Proving the ground-state spin of o-xylylene as a site energy varies

The molecule is C₈H₈, with the SMILES C=C1C=CC=CC1=C. Its eight carbons, numbered in that order, have one π orbital each, and the eight bonds are 1–2–…–8 and 2–7. The Hamiltonian is H = −Σ tᵢⱼhᵢⱼ + U Σ nᵢ↑nᵢ↓, where hᵢⱼ = Σσ (c†ᵢσ cⱼσ + h.c.) hops along a bond. The hopping tᵢⱼ is 0.9 on 2–3, 2–7, 4–5 and 6–7, and 1.1 on the other bonds, with U = 2.

Let H(λ) be this Hamiltonian with the energy of atoms 3 and 6 lowered by λ. E(S) is the finite model's lowest energy with eight electrons and total spin S. Which spin is lowest at each point of 2 ≤ λ ≤ 5?

Lower bounds are rounded down, intervals where the spin is proved are rounded inwards, and those that contain a crossing outwards. Percentages come from the printed intervals.

Values on a grid prove nothing in between, but each E is a minimum of functions linear in λ, and so is concave. It therefore lies above the chord through any two lower bounds, between their points, and below the straight line ⟨H(λ)⟩ of any one trial state, whose slope is that state's occupation of the shifted sites, with a minus sign. The lower bounds below come from verified Cholesky factorizations (the numbers of multiplets are 1764 for S = 0 and 2352 for S = 1; 18 s in all), and the lines from the lowest state at each point, rounded upwards.

λ | E(0) ≥ | line above E(0) | E(1) ≥ | line above E(1) | other spins ≥
2 | −11.6129 | −6.2127 − 2.7λ | −11.2207 | −5.3885 − 2.916λ | −9.5302
3 | −14.4910 | −5.3373 − 3.0512λ | −14.3461 | −4.4134 − 3.3108λ | −12.7406
3.5 | −16.0568 | −4.8255 − 3.2089λ | −16.0386 | −3.953 − 3.453λ | −14.4541
3.6 | −16.3791 | −4.7211 − 3.2383λ | −16.3851 | −3.8665 − 3.4773λ | −14.8037
4 | −17.7132 | −3.2853 − 3.6069λ | −17.7938 | −3.5415 − 3.563λ | −16.2218
5 | −21.3891 | −2.7164 − 3.7345λ | −21.4380 | −2.8766 − 3.7122λ | −19.8772

The lines above E(1) from λ = 4 and 5 meet at λ ≈ 4.45643, at a height of −19.4198. The nearest rival chord, under E(0), is at −19.3910 there and clears both ends too, so S = 1 on that whole interval. Between λ = 3 and 3.5, the chord under E(1) minus the line −5.3373 − 3.0512λ above E(0) goes from 0.1448 to −0.0221, which gives S = 0 from 3 up to 3.433. Between λ = 3.6 and 3.5, the chord under E(0) minus the line −3.8665 − 3.4773λ above E(1) goes from 0.00568 to −0.01975, which gives S = 1 from 3.6 down to 3.578. The points were chosen one at a time, each near the middle of a long stretch that was still open. Using every interval's chords and the lines from its two ends, they decide this much:

point added | proved | share of the range left open
2 and 5 | S = 0 on (2, 2.55); S = 1 on (4.9, 5) | 78%
4 | S = 0 on (2, 2.66); S = 1 on (3.85, 5) | 40%
3 | S = 0 on (2, 3.36); S = 1 on (3.77, 5) | 14%
3.5 | S = 0 on (2, 3.559); S = 1 on (3.631, 5) | 2.4%
3.6 | S = 0 on (2, 3.573); S = 1 on (3.578, 5) | 0.17%

The singlet and the triplet cross somewhere in 3.573 ≤ λ ≤ 3.578. At λ = 3.6 their lines' slopes are −3.2383 and −3.4773, so raising λ favours the triplet.